Two qubits with XY exchange, and one mode with transverse coupling

With Pauli matrices X, Y, Z and an untruncated oscillator a, in units of a's quantum,
H = 0.5(Z₁ + Z₂) − 0.25(X₁X₂ + Y₁Y₂) + a†a + 0.4X₂(a + a†).
Bound the ground energy E from below, by sums of squares and by constraints on the ground state's moments.

Bounds are rounded outwards (lower ones down, upper ones up). Gaps and percentages come from the printed numbers.

H is real and commutes with Z₁Z₂(−1)^(a†a). A Ritz state with up to 6 quanta gives E ≤ −1.08906444, which is S ≈ 0.0891 below the uncoupled level at −1.000. Dropping the square A†A with A = 0.4X₂ + a leaves −0.16 + 0.5(Z₁ + Z₂) − 0.25(X₁X₂ + Y₁Y₂), so E ≥ −1.1600, a gap of 0.80 S.

Any other squares A†A may be dropped too, if what remains acts on the qubits alone. Letting A combine a, a† and qubit operators of the same symmetry gives −1.0927, closing 95% of that gap. Further terms in A, the best pair first, with the runners-up in brackets:
Z₁Z₂a and Z₁Z₂a†: −1.08923, 99.8% closed (in their place, the pair with Z₂a would reach about −1.08926 and that with Y₁Y₂a −1.09100).

Pruned and rounded, such a certificate is H = R + Σ Qᵢⱼvᵢ†vⱼ, with Q positive semidefinite and given by its lower triangle:
v = (X₁, X₂, iY₁Z₂, iZ₁Y₂, a, a†, Z₁Z₂a, Z₁Z₂a†),
Q = [0.02; −0.06, 0.268; 0.018, −0.065, 0.02; −0.065, 0.241, −0.06, 0.268; 0.013, 0.156, −0.013, 0.044, 0.49; −0.013, 0.044, −0.013, 0.044, 0, 0.01; −0.013, 0.044, 0.013, 0.156, −0.009, 0, 0.49; −0.013, 0.044, −0.013, 0.044, 0, 0.009, 0, 0.01].
Expanding reproduces H's terms with oscillators, here up to adjoints:
X₂a: 0.156 + 0.044 + 0.156 + 0.044 = 0.4
a†a: 0.49 + 0.01 + 0.49 + 0.01 = 1
X₁a: 0.013 − 0.013 + 0.013 − 0.013 = 0
iY₁Z₂a: 0.013 − 0.013 + 0.013 − 0.013 = 0
iZ₁Y₂a: −0.044 + 0.044 − 0.044 + 0.044 = 0
Z₁Z₂a†a: −2·0.009 + 2·0.009 = 0
What remains is R = −0.596 + 0.5(Z₁ + Z₂) − 0.01(X₁X₂ − Y₁Y₂) + 0.5Z₁Z₂, whose lowest eigenvalue gives E ≥ −1.097. This short version closes 89% of the first gap.

Allowing every A that is linear in the oscillator is the same as minimizing ⟨H⟩ over moments of degree 2 with all ⟨A†A⟩ ≥ 0, and gives −1.08906446. An eigenstate also has ⟨[H, O]⟩ = 0.
A ground state has ⟨O†[H, O]⟩ ≥ 0 as well, since O cannot lower its energy. One case limits the fourth moment:
O = a²: ⟨0.8X₂a†²a + 2a†²a²⟩ ≤ 0.

In the table O runs over the products whose commutator fits the degree, and ⟨Oᵢ†[H, Oⱼ]⟩ is a positive matrix.
constraints | moments | lower bound | gap/S | time
degree 2: squares | 27 | −1.08906446 | 2.2e-7 | 20 ms
and [H, O] | 27 | −1.08906445* | 1.1e-7 | 20 ms
and O†[H, O] | 27 | −1.08906445* | 1.1e-7 | 40 ms
degree 4: squares alone | 65 | −1.08906446 | 2.2e-7 | 30 ms
and O†[H, O] for O = a² | 65 | −1.08906445* | 1.1e-7 | 40 ms
and [H, O] | 65 | −1.08906445* | 1.1e-7 | 40 ms
and O†[H, O] | 65 | −1.08906445* | 1.1e-7 | 90 ms
*Proved, but the solver was too inaccurate to tell whether these constraints give more.
Squares of degree 4 alone gain nothing, as their quartic terms cannot cancel. The solver's residuals are bounded with the ground state's ‖aᵏψ‖ ≤ 0.4ᵏ, which follows from taking those powers for O. Maximizing ⟨H⟩ under the last row's constraints gives E ≤ −1.0890644 with no trial state.

With ⟨H⟩ held below the Ritz bound, the sixth row encloses these moments of the equal mixture of ground states:
moment | first row's optimum (uncertified) | proved
⟨Z₁⟩ | −0.993 | [−0.9934, −0.9933]
⟨Z₂⟩ | −0.906 | [−0.9056, −0.9055]
⟨X₁X₂⟩ | 0.046 | [0.0462, 0.0464]
⟨Y₁Y₂⟩ | 0.002 | [0.0024, 0.0025]
⟨X₂a⟩ | −0.232 | [−0.2323, −0.2322]
⟨a²⟩ | 0.093 | [0.0929, 0.0930]
⟨a†a⟩ | 0.058 | [0.0583, 0.0584]